The magnetization curve of the spin-(½, 5/2) Heisenberg ladder with unequal legs

Each cell n ∈ ℤ has spins aₙ and bₙ of lengths ½ and 5/2 (ħ = 1), and

H = H₀ − h Sᶻ_total, with H₀ = Σₙ [aₙ·aₙ₊₁ + 1.5 bₙ·bₙ₊₁ + 2 aₙ·bₙ].

Bound M, the ground state's Sᶻ per cell, for h ≥ 0.

Bounds on energies, M and h are rounded outwards (lower ones down, upper ones up). Widths come from the printed bounds.

Let e(h) be the ground-state energy per cell. At h = 10.5, the translates of

K = a₁·a₂ + 1.5 b₁·b₂ + a₁·b₁ + a₂·b₂ − 5.25 aᶻ₁ − 5.25 aᶻ₂ − 5.25 bᶻ₁ − 5.25 bᶻ₂

add up to H. The lowest sectors of K begin at −22.782 for total Sᶻ = 2 (16 states), −24.0644 for 3 (12), −23.944 for 4 (8) and −22.387 for 5 (4). So e(10.5) ≥ −24.065.

Below, L ≤ e comes in the same way from clusters of up to six spins, with the best added operator that cancels between translates. These are separate certificates, which are not printed, and L(10.5) = −23.484 improves on the bound from K. A matrix-product state with ⟨H₀⟩ ≤ ε and magnetization m (both rounded safely) gives e ≤ U = ε − hm, rounded up. Reversing all spins shows that M ≥ 0 for h > 0. A ground state at h is a trial state at h′, so (h′ − h)M ≤ U(h) − L(h′), and the best h′ on each side gives the last column. A cluster certificate proves M = 3 for h > 16.525.

h | ε | m | U | L | proved M
0 | −13.9029 | 0 | −13.9029 | −14.381 | within ±0.35
1.5 | −13.7344 | 0.2109 | −14.0507 | −14.462 | 0 to 0.59
3 | −13.1584 | 0.4658 | −14.5558 | −14.926 | 0.06 to 0.85
4.5 | −12.153 | 0.7336 | −15.4542 | −15.827 | 0.35 to 1.14
6 | −10.7195 | 1.0066 | −16.7591 | −17.159 | 0.62 to 1.41
7.5 | −8.8682 | 1.2809 | −18.4749 | −18.882 | 0.88 to 1.67
9 | −6.6115 | 1.5544 | −20.6011 | −20.981 | 1.14 to 1.93
10.5 | −3.9583 | 1.8266 | −23.1376 | −23.484 | 1.43 to 2.20
12 | −0.9108 | 2.0975 | −26.0808 | −26.427 | 1.73 to 2.44
13.5 | 2.5485 | 2.3688 | −29.4303 | −29.733 | 2.00 to 2.64
15 | 6.4651 | 2.6436 | −33.1889 | −33.384 | 2.30 to 2.80
16.5 | 11.6277 | 2.9698 | −37.374 | −37.3834 | 2.66 to 3
18 | 12.125 | 3 | −41.875 | −41.875 | 3

The trial magnetization rises at every step of this grid until it saturates.

At h = 9, the rows 6 and 10.5 give (−17.159 + 20.6011)/3 ≤ M ≤ (−20.6011 + 23.484)/1.5. That interval depends on the cluster (a run of sites in the order a₁, b₁, a₂, …) as follows.

best of up to three clusters of each length, by the sum of both L | L(6) | L(10.5) | M(9) | width, as a part of saturation | time
a₁…b₂ | −18.282 | −24.065 | 0.77 to 2.31 | 51% | 0.3 s
b₁…b₃ | −17.165 | −23.503 | 1.14 to 1.94 | 27% | 2 s
first table (up to 6 spins) | −17.159 | −23.484 | 1.14 to 1.93 | 26% | 10 s

The rounded table can't prove an exactly flat plateau, but it limits how wide one can be. A state of magnetization M has ⟨H₀⟩ ≥ L + hM for every row of the first table. To be a ground state it must lie at or below every trial energy, which is possible only between the fields listed here for chosen values of M.

M | ⟨H₀⟩ ≥ | lowest h | highest h
0 | −14.381 | 0 | (−13.1584 + 14.381)/0.4658 ≤ 2.63
1 | −11.159 | (−11.159 + 13.1584)/(1 − 0.4658) ≥ 3.74 | (−8.8682 + 11.159)/(1.2809 − 1) ≤ 8.16
2 | −2.427 | (−2.427 + 6.6115)/(2 − 1.5544) ≥ 9.39 | (2.5485 + 2.427)/(2.3688 − 2) ≤ 13.50